Do the charges −1, −1 and 0.95 bind at masses 1, 0.9 and 4?

In the 3D continuum (ħ = 1), three particles with masses 1, 0.9 and 4 and charges −1, −1 and 0.95 have
H = p₁²/2 + 5p₂²/9 + p₃²/8 + 1/r₁₂ − 0.95/r₁₃ − 0.95/r₂₃.
E is the bottom of the spectrum at zero total momentum.

Final and intermediate bounds are rounded outwards (lower ones down, upper ones up), with their coefficients rounded in the safe direction and the masses around a fixed centre up. The percentage comes from the printed numbers.

1. The threshold. The atom 13 has reduced mass 0.8 and energy −0.361 and the atom 23 has reduced mass 36/49 and energy −3249/9800, so binding means E < −0.361. Far away, particle 2 feels 1/(20r), so any binding has to come from short distances.

2. One exponential. Any state's mean energy bounds E from above. Put r₁₂ = x + y, r₁₃ = x + z, r₂₃ = y + z, with volume r₁₂r₁₃r₂₃ dx dy dz. For the weight exp(−αx − βy − γz), let Π = αβγ. In units of 1/Π³, the overlap (the integral of 1) is 2(α + β + γ)(αβ + αγ + βγ) − 4Π, and the integral of 1/r₁₂ is 2α²β² + (α + β + γ)Π. By parts, ψ = e^(−F) has ⟨p²⟩ = ⟨∇²F⟩/2. Between two exponentials with exponents a, b and a′, b′ at a particle, its p² gives (a + b)(a′ + b′) − (ab′ + a′b)(1 − cos θ), with θ the angle there, and the integral of 1 − cos θ₁ is 4α²(β + γ). Take ψ = exp(−13r₁₃/2 − r₂₃/2).
ψ² has (α, β, γ) = (13, 1, 14), Π = 182 and overlap 2·28·209 − 4·182 = 10976. 1/r₁₂ gives 2·13² + 5096 = 5434, 1/r₁₃ gives 2·182² + 5096 = 71344 and 1/r₂₃ gives 2·14² + 5096 = 5488.
Then p₁² gives (13/2)·71344 = 463736, p₂² gives (1/2)·5488 = 2744 and p₃² gives (13/2)·71344 + (1/2)·5488 = 466480. The kinetic energy is (1/2)·463736 + (5/9)·2744 + (1/8)·466480 = 2625322/9 and the net attraction is −5434 + 0.95·71344 + 0.95·5488 = 67556.4.
Multiplying the exponents by λ gives ⟨H⟩ ≤ 26.5764λ² − 6.15491λ. At λ ≈ 0.1158, E ≤ −6.15491²/(4·26.5764) ≤ −0.35635. That is 1.3% above −0.361.

3. Two exponentials. Take ψ = φ + 0.8χ, with φ = exp(−13r₁₃ − r₂₃) and χ = exp(−4r₁₃ − 11r₂₃).
φ² has (α, β, γ) = (26, 2, 28), Π = 1456 and overlap 2·56·836 − 4·1456 = 87808. 1/r₁₂ gives 2·52² + 81536 = 86944, 1/r₁₃ gives 2·728² + 81536 = 1141504 and 1/r₂₃ gives 2·56² + 81536 = 87808.
Then p₁² gives 13·1141504 = 14839552, p₂² gives 87808 and p₃² gives 13·1141504 + 87808 = 14927360. The kinetic energy is (1/2)·14839552 + (5/9)·87808 + (1/8)·14927360 = 84010304/9 and the net attraction is −86944 + 0.95·1141504 + 0.95·87808 = 1080902.4.
φχ has (α, β, γ) = (17, 12, 29), Π = 5916 and overlap 2·58·1045 − 4·5916 = 97556. 1/r₁₂ gives 2·204² + 343128 = 426360, 1/r₁₃ gives 2·493² + 343128 = 829226 and 1/r₂₃ gives 2·348² + 343128 = 585336. The three 1 − cos θ give 47396, 26496 and 97556.
Then p₁² gives 52·97556 = 5072912, p₂² gives 11·97556 = 1073116 and p₃² gives 210·97556 − 147·97556 = 6146028. The kinetic energy is (1/2)·5072912 + (5/9)·1073116 + (1/8)·6146028 = 70215931/18 and the net attraction is −426360 + 0.95·829226 + 0.95·585336 = 917473.9.
χ² has (α, β, γ) = (8, 22, 30), Π = 5280 and overlap 2·60·1076 − 4·5280 = 108000. 1/r₁₂ gives 2·176² + 316800 = 378752, 1/r₁₃ gives 2·240² + 316800 = 432000 and 1/r₂₃ gives 2·660² + 316800 = 1188000.
Then p₁² gives 4·432000 = 1728000, p₂² gives 11·1188000 = 13068000 and p₃² gives 4·432000 + 11·1188000 = 14796000. The kinetic energy is (1/2)·1728000 + (5/9)·13068000 + (1/8)·14796000 = 9973500 and the net attraction is −378752 + 0.95·432000 + 0.95·1188000 = 1160248.
Relative to φ², the other two have the weights 1.6·(364/1479)³ ≈ 0.02385172 and 0.64·(91/330)³ ≈ 0.01342030. The sums are about 91584.3 for the norm, 9561370 for the kinetic energy and 1118360 for the attraction.
Multiplying the exponents by λ gives ⟨H⟩ ≤ 104.400λ² − 12.2112λ. At λ ≈ 0.05848, E ≤ −12.2112²/(4·104.400) ≤ −0.35707.

4. Bazley's lower bound. Since p₃² = (p₁ + p₂)² = 0.198p₁² − 99p₂²/401 + (500/401)(0.802p₁ + p₂)², the kinetic energy is at least that of masses 0.953 and 0.953 around a fixed centre. Without 1/r₁₂ the ground state is exp(−0.90535r₁₃ − 0.90535r₂₃), at −0.43004125 − 0.43004125 = −0.8600825, and the next level is 0.3225309375 higher. The bare ground state has ⟨r₁₂⟩ = 35/(16·0.90535) ≤ 2.417, so by Cauchy–Schwarz 1/r₁₂ is at least 1/2.417 times its projector. That lifts this one state and leaves the next level where it is.
E ≥ −0.8600825 + min(1/2.417, 0.3225309375) ≥ −0.53756.

Result: −0.53756 ≤ E ≤ −0.361, the threshold itself. The trial states reach only −0.35707, so they fail to prove binding. Their failure doesn't prove its absence.